Two-dimensional BN¹¹⁺ at a bond length of 0.25, odd in x: finding a lower bound with a short, complete proof

An electron moves in the xz plane around two fixed nuclei on the z axis: A, of charge 7, at z = −0.125, and B, of charge 5, at z = 0.125. Its distances are a from A and b from B. E is the lowest level that is odd in x. In atomic units, without the constant Coulomb energy between A and B,
  H = −∇²/2 + V, with V = −7/a − 5/b.
A large variational calculation gives E ≈ −25.9443 (computed), and the continuum for this symmetry starts at 0. The task is to prove a lower bound without a basis set.

Use the elliptic coordinates λ = 4(a + b) and μ = 4(a − b), and let p = λ² − μ², so that λ ≥ 1, −1 ≤ μ ≤ 1 and V = 16μ/p − 96λ/p. The lowest state is unique and has no nodes beyond those that its symmetry forces, so it is χ times a function of λ and μ, where χ = x. As ∇²χ = 0, ∇²(χf) = χΔf, where Δf = ∇²f + 2∇χ·∇f/χ. Then
  |∇λ|² = 64(λ² − 1)/p, |∇μ|² = 64(1 − μ²)/p, ∇λ·∇μ = 0, Δλ = 192λ/p, Δμ = −192μ/p.

The local energy of φ = χ exp(−S) is
  W = Hφ/φ = V + ΔS/2 − |∇S|²/2.
For any state ψ of this form, integration by parts gives ⟨ψ|H − W|ψ⟩ = ∫|∇ψ − ψ∇φ/φ|²/2 ≥ 0, so E ≥ inf W (Barta's inequality). Here S must be finite inside the region. It may have cusps, but no kink across a line, which would add a delta function to W. To be checked by hand, the proof must be short, so allow at most 20 terms in the numerator of W minus a constant, as one fraction in λ and μ. Limits are for ε → 0⁺. Proved bounds are rounded outwards.

A beam search adds simple terms to S one at a time, within that limit, with constants sized from the variational calculation. At each step it keeps up to three forms of S, judged by their gap to the computed E and the length of the numerator, and in all it tries about 120. The steps below retrace the start of the winning form, and show in hindsight that all but the last fall short of the final bound. Each new term is compared with others that are picked afterwards, from those that do clearly worse, or from the best few of those that are too long for the search.

Start with S = αλ + βμ, for which
  W = −32α²(λ² − 1)/p − 32β²(1 − μ²)/p + 96(α − 1)λ/p + 16(1 − 6β)μ/p.
A search over simple configurations finds a few that bound inf W from above.
  At λ = 1 + ε, μ = −1 (at A), εW tends to C₁ = 48α + 48β − 56, which must not be negative.
  At λ = 3, μ = 1 (on the axis, 0.25 from B), W is W₁ = −32α² + 36α − 12β − 34.
  At λ = 1, μ = 0.5 (between A and B, 0.063 from B), W is W₂ = −32β² + 128α − 64β − 352/3.
So inf W ≤ 29W₁/30 + W₂/30 + 3C₁/10 = −464α²/15 − 16β²/15 + 802α/15 + 2β/3 − 2411/45, which is concave. Whatever the coefficients, that is at most −30.3.

Some candidates for a term γf, with all the coefficients optimized (computed):
  f | terms in the numerator | best γ | inf W
  μ²/(5 + λ) | 24 | −0.77 | −26.6
  μ²/(0.5 + μ²) | 21 | −0.17 | −29.7
  μ⁶ | 11 | −0.046 | −28.8
  μ² | 7 | −0.10 | −26.5
  ln(3 − μ) | 11 | 2.1 | −26.8
The winning form has f = μ², for which Δf = 128(1 − 4μ²)/p, so that S = αλ + βμ + γμ² and
  W = 64γ(1 − μ²)/p − 32α²(λ² − 1)/p + 96(α − 1)λ/p + 16(1 − 6β)μ/p − 192γμ²/p − 32(1 − μ²)(β + 2γμ)²/p.
A search over simple configurations finds a few that bound inf W from above.
  At λ = 2, μ = −1/3 (0.21 from A), W is W₁ = −864α²/35 − 256β²/35 + 1024βγ/105 − 1024γ²/315 + 1728α/35 + 288β/35 + 64γ/7 − 1776/35.
  At λ = 3, μ = 1 (on the axis, 0.25 from B), W is W₂ = −32α² + 36α − 12β − 24γ − 34.
So inf W ≤ 35W₁/51 + 16W₂/51 = −1376α²/51 − 256β²/51 + 1024βγ/153 − 1024γ²/459 + 768α/17 + 32β/17 − 64γ/51 − 2320/51 = −57901/2193 − 32(43α − 36)²/2193 − (48β − 32γ − 9)²/459. Whatever the coefficients, that is at most −26.4.

Some candidates for a term δf, with all the coefficients optimized (computed):
  f | terms in the numerator | best δ | inf W
  λ/(3 + λ) | 27 | −0.41 | −26.07
  μ/(1 + λ) | 22 | no gain (meaning under about 1% of what is left to gain)
  μ/λ | 15 | −0.043 | −26.52
  μ²/λ | 16 | 0.022 | −26.51
  ln(λ) | 9 | −0.072 | −26.15
Another candidate within the limit, ln(1 + λ), does better at this step. But the winning form has f = ln(λ), for which Δf = 64(1/λ² + 2)/p, so that S = αλ + βμ + γμ² + δ ln(λ) and
  W = −32δ(λ² − 1)/(λ²p) + 64γ(1 − μ²)/p + 96δ/p + 96(α − 1)λ/p + 16(1 − 6β)μ/p − 192γμ²/p − 32(δ/λ + α)²(λ² − 1)/p − 32(1 − μ²)(β + 2γμ)²/p.
A search over simple configurations finds a few that bound inf W from above.
  At λ = 2, μ = −0.5 (0.19 from A), W is W₁ = −128α²/5 − 128αδ/5 − 32β²/5 + 64βγ/5 − 32γ²/5 − 32δ²/5 + 256α/5 + 64β/5 + 96δ/5 − 160/3.
  At λ = 3, μ = −1/3 (0.33 from A), W is W₂ = −144α²/5 − 96αδ/5 − 16β²/5 + 64βγ/15 − 64γ²/45 − 16δ²/5 + 162α/5 + 18β/5 + 4γ + 38δ/5 − 33.
  At λ = 3, μ = 1 (on the axis, 0.25 from B), W is W₃ = −32α² − 64αδ/3 − 32δ²/9 + 36α − 12β − 24γ + 76δ/9 − 34.
  At λ = 1, μ = 0 (between A and B, in the midplane), W is W₄ = −32β² + 96α + 64γ + 96δ − 96.
So inf W ≤ 21W₁/50 + 6W₂/25 + 7W₃/25 + 3W₄/50 = −3328α²/125 − 64αδ/3 − 672β²/125 + 32βγ/5 − 1136γ²/375 − 5008δ²/1125 + 1128α/25 + 72β/25 − 48γ/25 + 20264δ/1125 − 228/5, which is concave. Whatever the coefficients, that is at most −26.08.

Some candidates for a term ηf, with all the coefficients optimized (computed):
  f | terms in the numerator | best η | inf W
  μ²/(0.3 + μ²) | 33 | −0.0015 | −26.135
  1/λ | 11 | −0.048 | −26.048
  1/λ² | 12 | −0.014 | −26.059
  ln(2 − μ) | 19 | 0.10 | −26.094
The winning form has f = 1/λ, for which Δf = −64(2/λ³ + 1/λ)/p, so that S = αλ + βμ + γμ² + δ ln(λ) + η/λ.
The winning form has one more term, μ⁵, which raises inf W to about −26.006 (computed). But no short proof is found beyond this step, so stop here.
This step's optimum has α ≈ 0.898, β ≈ 0.181, γ ≈ −0.102, δ ≈ −0.132 and η ≈ −0.0482. To leave room to round the coefficients, aim for E ≥ −26.06.

Round the coefficients to fractions one at a time, optimizing the rest again. Repeat with larger denominators, and keep the shortest proof found. With S = 0.898λ + 0.18μ − 0.102μ² − 0.134 ln(λ) − 0.05/λ,
  p(V + 26.06) = 26.06λ² − 96λ + 16μ − 26.06μ²
  pΔS/2 = 3.2/λ³ − 4.288/λ² + 1.6/λ − 8.576 + 86.208λ − 6.528 − 17.28μ + 26.112μ²
  p|∇S|²/2 = 32(0.05/λ² − 0.134/λ + 0.898)²(λ² − 1) + 32(1 − μ²)(0.18 − 0.204μ)²
The variables separate, as p(W + 26.06) = F + G with
  F = 0.08/λ⁴ + 2.7712/λ³ − 0.919808/λ² − 5.672448/λ + 13.780736 − 2.090752λ + 0.255072λ²
  G = −6.528 − 1.28μ + 0.052μ² − 32(1 − μ²)(0.18 − 0.204μ)²
Numerically, F is lowest near λ = 1.43, at 7.863, and G near μ = −0.37, at −7.850. As p > 0, it is enough to prove F ≥ 7.86 and G ≥ −7.86.
Clearing the denominators of F,
  N = 31250λ⁴(F − 7.86) = 2500 + 86600λ − 28744λ² − 177264λ³ + 185023λ⁴ − 65336λ⁵ + 7971λ⁶
Put λ = 1 + w, with w ≥ 0. Then
  N = 10750 − 41442w + 15807w² + 68888w³ − 22092w⁴ − 17510w⁵ + 7971w⁶
Rounding each coefficient down gives N ≥ 10Q, where
  Q = 1070 − 4150w + 1580w² + 6880w³ − 2210w⁴ − 1760w⁵ + 797w⁶
    Its terms come closest to cancelling near w = 0.43, so try simple squares, including some that are small there, and choose among them by linear programming:
    = 5(1 + 14w + 6w²)(4 − 12w + 5w²)² + 50(3 − 7w)² + 269(2 − 5w + 2w²)²/2 + 2 + 23w²/2 + 170w³ + 7w⁴ + 90w⁵ + 47w⁶
Clearing the denominators of G,
  M = 31250(7.86 + G) = 9225 + 33440μ − 7591μ² − 73440μ³ + 41616μ⁴
Put μ = 1 − 2v, with 0 ≤ v ≤ 1. Then
  M = 3250 + 71196v + 87140v² − 744192v³ + 665856v⁴
    Its terms come closest to cancelling near v = 0.69, so try simple squares, including some that are small there, and choose among them by linear programming:
    = 47000v²(2 − 3v)² + 962v(1 − v²)(7 − 10v)² + 3(1 − 2v²)²(1069 + 8000v) + 952v²(7 − 10v)² + 43 + 58v + 26v³ + 148v⁴ + 200v⁵
In the final forms, every term is a product of squares and of factors that are nonnegative in the allowed ranges, so W ≥ −26.06 everywhere, and E ≥ −26.06.